Anisotropic Rabi model: which of two sectors lies lower

A doublet (σz = ±1, σ₊ = σ₋† = |↑⟩⟨↓|) couples to an untruncated oscillator a. In units of a's quantum,
H = a†a + 0.1σz + (aσ₊ + a†σ₋) + 0.2(a†σ₊ + aσ₋).
E₁ is the lowest energy among the states that H connects to |0,↓⟩ (no quanta), and E₂ the same for |0,↑⟩. Enclose E₂ − E₁.

Bounds are rounded outwards (lower ones down, upper ones up), and pivots are rounded down. Gaps come from the printed numbers.

First sector. aσ₊ annihilates |0,↓⟩, and a†σ₊ and a†σ₋ alternately generate |0,↓⟩, |1,↑⟩, |2,↓⟩, |3,↑⟩, |4,↓⟩, …. In this chain d(n) = ⟨n|H|n⟩ and β(n) = ⟨n−1|H|n⟩², counting sites from 0.
|2j,↓⟩: d(2j) = 2j − 0.1, β(2j) = 2j.
|2j+1,↑⟩: d(2j+1) = (2j+1) + 0.1 = 2j + 1.1, β(2j+1) = 0.04(2j+1).
Thus d = −0.1, 1.1, 1.9, 3.1, 3.9, 5.1, 5.9, 7.1, … and β = 0, 0.04, 2, 0.12, 4, 0.2, 6, 0.28, ….

Second sector. aσ₋ annihilates |0,↑⟩, and a†σ₋ and a†σ₊ alternately generate |0,↑⟩, |1,↓⟩, |2,↑⟩, |3,↓⟩, |4,↑⟩, ….
|2j,↑⟩: d(2j) = 2j + 0.1, β(2j) = 0.04(2j).
|2j+1,↓⟩: d(2j+1) = (2j+1) − 0.1 = 2j + 0.9, β(2j+1) = 2j+1.
Thus d = 0.1, 0.9, 2.1, 2.9, 4.1, 4.9, 6.1, 6.9, … and β = 0, 1, 0.08, 3, 0.16, 5, 0.24, 7, ….

In the second sector, ψ = (20, −14, 2, −1) has Σψ² = 601 and Σdψ² = 40 + 176.4 + 8.4 + 2.9 = 227.7, and the links subtract 2(280√1 + 28√0.08 + 2√3) ≥ 582.76, so ⟨H⟩ ≤ (227.7 − 582.76)/601 ≤ −0.59. For any weight q > 0, a link can lower the energy by at most qψ(n)² + (β/q)ψ(n−1)², by a completed square. So H ≥ diag R, with R(n) = d(n) − q(n) − β(n+1)/q(n+1) and q(0) = 0. In the first sector, q(2j) = 0.8(2j) and q(2j+1) = 0.64(2j+1) give
R(2j) = 2j − 0.1 − 0.8(2j) − 0.0625 = 0.4j − 0.1625,
R(2j+1) = 2j + 1.1 − 0.64(2j+1) − 1.25 = 0.72j − 0.79.
Beyond site 3, R(n) ≥ R(4) = 0.6375 ≥ x = −0.217, so there the pivots of H − x, eliminated inwards by p(n) = d(n) − x − β(n+1)/p(n+1), are at least q(n). From q(4) = 3.2, rounding down:
p(3): 3.317 − 4/3.2 → 2.067
p(2): 2.117 − 0.12/2.067 → 2.058
p(1): 1.317 − 2/2.058 → 0.345
p(0): 0.117 − 0.04/0.345 → 0.001
All are positive, so E₁ ≥ −0.217 > −0.59 ≥ E₂.

Conversely, for E₁, ψ = (20, −11, 8, −1) has Σψ² = 586 and Σdψ² = −40 + 133.1 + 121.6 + 3.1 = 217.8, and the links subtract 2(220√0.04 + 88√2 + 8√0.12) ≥ 342.44, so ⟨H⟩ ≤ (217.8 − 342.44)/586 ≤ −0.212. For E₂, q(2j) = 0.64(2j) and q(2j+1) = 0.8(2j+1) give
R(2j) = 2j + 0.1 − 0.64(2j) − 1.25 = 0.72j − 1.15,
R(2j+1) = 2j + 0.9 − 0.8(2j+1) − 0.0625 = 0.4j + 0.0375.
Beyond site 3, R(n) ≥ R(4) = 0.29 ≥ x = −0.593, and from q(4) = 2.56:
p(3): 3.493 − 0.16/2.56 → 3.43
p(2): 2.693 − 3/3.43 → 1.818
p(1): 1.493 − 0.08/1.818 → 1.448
p(0): 0.693 − 1/1.448 → 0.002
Hence 0.373 ≤ E₁ − E₂ ≤ −0.212 + 0.593 = 0.381.

With more digits, and the two gaps' sum relative to the splitting of about 0.376:
last site kept | E₁ | E₂ | both gaps/splitting | decided | time
1 | [−0.33, −0.13] | [−0.598, −0.577] | 0.59 | yes | 7 ms
2 | [−0.2167, −0.2103] | [−0.5948, −0.5864] | 0.039 | yes | 4 ms
3 | [−0.2162, −0.2138] | [−0.59108, −0.59095] | 0.0067 | yes | 5 ms
4 | [−0.215462, −0.215427] | [−0.591043, −0.591018] | 1.6e-4 | yes | 5 ms
So −0.375616 ≤ E₂ − E₁ ≤ −0.375556 from the last row, against 0.2 without the coupling. The last row's upper states have ⟨a†a⟩ ≈ 0.441 and ⟨σz⟩ ≈ −0.549, against ⟨a†a⟩ ≈ 0.341 and ⟨σz⟩ ≈ 0.356 (uncertified).

With the couplings scaled by λ:
λ | E₂ − E₁
0.25 | [0.130, 0.131]
0.5 | [−0.0318, −0.0317]
0.75 | [−0.223, −0.222]
1 | [−0.376, −0.375]
1.25 | [−0.384, −0.383]
1.5 | [−0.307, −0.306]
2 | [−0.123, −0.122]
Both levels are continuous in λ, so they cross between λ = 0.25 and 0.5.